Quantum Max Cut on a triangle-free graph with 9 vertices and 13 edges

On 9 qubits, hᵢⱼ = (1 − SWAPᵢⱼ)/2 projects on a singlet. Bound the top eigenvalue λ of Σ hᵢⱼ over the 13 edges 1–2, 1–4, 2–3, 2–5, 2–6, 2–7, 2–9, 3–4, 4–5, 4–6, 4–7, 4–8, 8–9.

Bounds are rounded outwards (lower ones down, upper ones up). Percentages come from the printed bounds, and the share of λ that the cut achieves is rounded down.

Any state's score bounds λ from below. A maximum cut, {1,3,5…9} | {2,4}, misses 8–9, and scores 12/2 as a product state. Singlets on the matching 1–4, 2–7, 8–9 leave 1/4 on the other edges, and score 3 + 10/4 = 5.5.

From above, a star of d edges has Σh ≤ (d+1)/2, so the positive parts of 2⟨h⟩ − 1 form a fractional matching. Its dual, yᵢ + yⱼ ≥ 1 with y = 1 on {2,4,9} (0 elsewhere), gives λ ≤ (13 + 3)/2 = 8.

Squares of Hermitian operators are nonnegative, and expand by h² = h and {hᵢⱼ, hᵢₖ} = (hᵢⱼ + hᵢₖ − hⱼₖ)/2. Images are under the 240 symmetries generated by (6 7), (5 6), (3 5), (2 4)(8 9) and (1 3).
  (10 − 3(h₁₂ + h₂₃ + h₂₅ + h₂₆ + h₂₇) − 2h₂₉)² ≤ 100 − 30(h₁₂ + h₂₃ + h₂₅ + h₂₆ + h₂₇) − 21h₂₉ (non-edges dropped), weight 4, 2 images
  (5 − 2h₂₉ − 4h₈₉)² = 25 − 12h₂₉ − 20h₈₉ − 4h₂₈, weight 3, 2 images
The weighted sum is ≥ 0, with constant 2×4×100 + 2×3×25 = 950. Dropping non-edges, each coefficient of −h should reach 120:
  10 edges like 1–2: 4×30 = 120
  2–9, 4–8: 4×21 + 3×12 = 120
  8–9: 2×3×20 = 120
So λ ≤ 950/120 < 7.9167.

Diagonalization certifies 7.55488 ≤ λ ≤ 7.55489. Measured from the lower end, the stars are 5.9% off and these squares 4.8%. At level k of a hierarchy, a semidefinite program finds the best sum of squares of degree-k polynomials in Paulis or swaps:
  Pauli level 1 (7 moments): λ ≤ 11.9803, 59% off
  swap level 1 (27 moments): λ ≤ 7.5638, 0.12% off
  Pauli level 2 (27 moments): λ ≤ 7.55542, 0.0071% off
  swap level 1 plus products of two edges (38 moments): λ ≤ 7.55489, <0.001% off

Uncertified ⟨h⟩ at swap level 1 (in brackets, the top eigenstate), for one edge of each symmetry class: 0.59 (0.60) on 1–2, 0.32 (0.30) on 2–9, 0.98 (0.99) on 8–9.

Total spin 9/2 scores 0. For each lower total spin S, the top eigenvalue, and its bound from swap level 1 with ⟨hS²⟩ = S(S+1)⟨h⟩ imposed:
  S = 7/2, irrep [8,1], dimension 9 − 1 = 8: x/2 ≈ 3.927, where x² − 9x + 9 = 0; bound 3.928
  S = 5/2, irrep [7,2], dimension 36 − 9 = 27: x/2 ≈ 7.005, where x⁴ − 32x³ + 347x² − 1456x + 1760 = 0; bound 7.008
  S = 3/2, irrep [6,3], dimension 84 − 36 = 48: x/2 ≈ 7.555, where x² − 21x + 89 = 0; bound 7.561
  S = 1/2, irrep [5,4], dimension 126 − 84 = 42: x/2 ≈ 6.570, where x² − 19x + 77 = 0; bound 6.577
Only S = 3/2 has a bound reaching λ.

By the printed squares alone, the cut achieves 6/7.9167 ≥ 75.7% of λ.